Spectral gap of a quantum graph with ten vertices and eleven wires

The wires are AB, CD, DF, EG, EJ of length 1; CE of length 2; AC, AG, BG, BH, DI of length 3. The Hamiltonian is −d²/dx², with ψ continuous and outgoing slopes that add up to zero at each vertex, so λ₁ = 0. Bound the gap λ₂. Which wire's length matters most?

Bounds are rounded outwards (lower ones down, upper ones up). Percentages and ratios come from the printed bounds.

Cutting BH, CD, DF, DI or EJ disconnects the graph, so rearrangement compares it only with an interval of the same length 22 (Nicaise): λ₂ ≥ π²/484 ≥ 0.0203.

From above, take ψ linear on each wire, with A = −3, B = −5, C = 3, D = 7, E = 0, F = 7, G = −2, H = −8, I = 11, J = 0.

wire | ℓ | ∫ψ′² | ∫ψ | ∫ψ²
AB | 1 | 4 | −4 | 49/3
AC | 3 | 12 | 0 | 9
AG | 3 | 1/3 | −15/2 | 19
BG | 3 | 3 | −21/2 | 39
BH | 3 | 3 | −39/2 | 129
CD | 1 | 16 | 5 | 79/3
CE | 2 | 9/2 | 3 | 6
DF | 1 | 0 | 7 | 49
DI | 3 | 16/3 | 27 | 247
EG | 1 | 4 | −1 | 4/3
EJ | 1 | 0 | 0 | 0
all | 22 | 313/6 | −1/2 | 542

With its mean removed, λ₂ ≤ (313/6)/(542 − (−1/2)²/22) = 13772/143085 ≤ 0.09626.

On all such functions, ∫ψ′² − 0.093∫ψ² has the diagonal (1.450, 1.450, 1.647, 2.178, 2.376, 0.969, 1.450, 0.2403, 0.2403, 0.969) and the off-diagonals −1.0155 for ℓ = 1, −0.531 for ℓ = 2 and −0.3798 for ℓ = 3. Of its pivots 1.45, 0.738, 1.45, 1.47, 2.09, 0.235, −0.416, 0.649, 0.0078, 0.509, one is negative, so these functions' gap exceeds 0.093. The rest of a general ψ vanishes at the vertices, adds its energy without a cross term, and costs at least π²/9. By Cauchy–Schwarz, 1/λ₂ ≤ 1/0.093 + 9/π², so λ₂ ≥ 0.08572. Dividing the wires into equal elements, the same two arguments give:

length | nodes | lower | upper | width/upper | time
1 | 21 | 0.08911 | 0.08993 | 0.91% | 2 ms
1/2 | 43 | 0.08922 | 0.08943 | 0.23% | 2 ms
1/4 | 87 | 0.089250 | 0.089302 | 0.058% | 5 ms
1/8 | 175 | 0.089257 | 0.089270 | 0.015% | 20 ms

On a wire of length ℓ, a solution of energy k² is fixed by its end values, which allows an exact count. The number of levels below k² is Σ⌊kℓ/π⌋ plus the number of negative Gaussian pivots of the vertex matrix with diagonal Σ cot kℓ and off-diagonals −1/sin kℓ.

Here every kℓ is below π, so only the pivots count.

k | pivots, A to J | count
0.29876 | 4.85, 2.46, 4.85, 4.91, 7.00, 0.792, −1.48, 2.11, 0.0029, 0.023 | 1
0.29877 | 4.85, 2.46, 4.85, 4.91, 7.00, 0.792, −1.48, 2.11, 0.0028, −0.048 | 2

The count alone gives 0.0892575 ≤ λ₂ ≤ 0.0892636, and its lower bound is 4.4 times the first one.

Shortening a wire cannot lower λ₂. Here each in turn loses a length of 1/2.

wire | trial ψ at its vertices | new λ₂ ≥ | new λ₂ ≤ | change of midpoint
AC | −3, 3 | 0.093767 | 0.093768 | +5.0%
CD | 3, 7 | 0.10232 | 0.10233 | +15%
DI | 7, 11 | 0.098684 | 0.098685 | +11%
BG | −5, −2 | 0.091005 | 0.091006 | +2.0%
BH | −5, −8 | 0.093142 | 0.093144 | +4.3%
CE | 3, 0 | 0.092833 | 0.092834 | +4.0%
AB | −3, −5 | 0.093007 | 0.093008 | +4.2%
EG | 0, −2 | 0.092686 | 0.092687 | +3.8%
AG | −3, −2 | 0.089950 | 0.089951 | +0.77%
DF | 7, 7 | 0.093197 | 0.093198 | +4.4%
EJ | 0, 0 | 0.089271 | 0.089272 | +0.01%

Among these, the largest rise is 15%, for CD.